Proving the ground-state spin of a seven-site piece of the triangular lattice as a site energy varies

The sites, with one orbital each, lie on a triangular grid:

 1   2   3
   4       5
     6   7

The eight nearest-neighbour bonds are 1–2–3, 6–7, 1–4, 2–4, 3–5, 4–6 and 5–7. The Hamiltonian is H = −t Σ hᵢⱼ + U Σ nᵢ↑nᵢ↓, where hᵢⱼ = Σσ (c†ᵢσ cⱼσ + h.c.) hops along a bond. Here t = −1 and U = 8, so energies are in units of |t|.

Let H(λ) be this Hamiltonian with the energy of site 1 raised by λ. E(S) is the finite model's lowest energy with four electrons and total spin S. Which spin is lowest at each point of 0.5 ≤ λ ≤ 2?

Lower bounds are rounded down, intervals where the spin is proved are rounded inwards, and those that contain a crossing outwards. Percentages come from the printed intervals.

Values on a grid prove nothing in between, but each E is a minimum of functions linear in λ, and so is concave. It therefore lies above the chord through any two lower bounds, between their points, and below the straight line ⟨H(λ)⟩ of any one trial state, whose slope is that state's occupation of the shifted sites. The lower bounds below come from verified Cholesky factorizations (the numbers of multiplets are 196 for S = 0 and 210 for S = 1; 0.2 s in all), and the lines from the lowest state at each point, rounded upwards.

λ | E(0) ≥ | line above E(0) | E(1) ≥ | line above E(1) | other spins ≥
0.5 | −4.8878 | −5.1371 + 0.4988λ | −4.8031 | −5.014 + 0.4221λ | −4.4982
1.2 | −4.5951 | −5.0042 + 0.3411λ | −4.5786 | −4.8551 + 0.2306λ | −4.1150
1.35 | −4.5462 | −4.9662 + 0.3112λ | −4.5463 | −4.8163 + 0.2001λ | −4.0459
1.4 | −4.5309 | −4.9531 + 0.3017λ | −4.5365 | −4.8036 + 0.1908λ | −4.0239
2 | −4.3802 | −4.7928 + 0.2064λ | −4.4487 | −4.6701 + 0.1108λ | −3.7980

The lines above E(0) from λ = 0.5 and 1.2 meet at λ ≈ 0.84274, at a height of −4.7167. The nearest rival chord, under E(1), is at −4.6932 there and clears both ends too, so S = 0 on that whole interval. Between λ = 1.2 and 1.35, the chord under E(1) minus the line −5.0042 + 0.3411λ above E(0) goes from 0.01628 to −0.002585, which gives S = 0 from 1.2 up to 1.329. The points were chosen one at a time, each near the middle of a long stretch that was still open. Using every interval's chords and the lines from its two ends, they decide this much:

point added | proved | share of the range left open
0.5 and 2 | S = 0 on (0.5, 0.82); S = 1 on (1.7, 2) | 59%
1.2 | S = 0 on (0.5, 1.29); S = 1 on (1.57, 2) | 19%
1.4 | S = 0 on (0.5, 1.336); S = 1 on (1.358, 2) | 1.5%
1.35 | S = 0 on (0.5, 1.3477); S = 1 on (1.3504, 2) | 0.18%

The singlet and the triplet cross somewhere in 1.3477 ≤ λ ≤ 1.3504. At λ = 1.35 their lines' slopes are 0.3112 and 0.2001, so raising λ favours the triplet.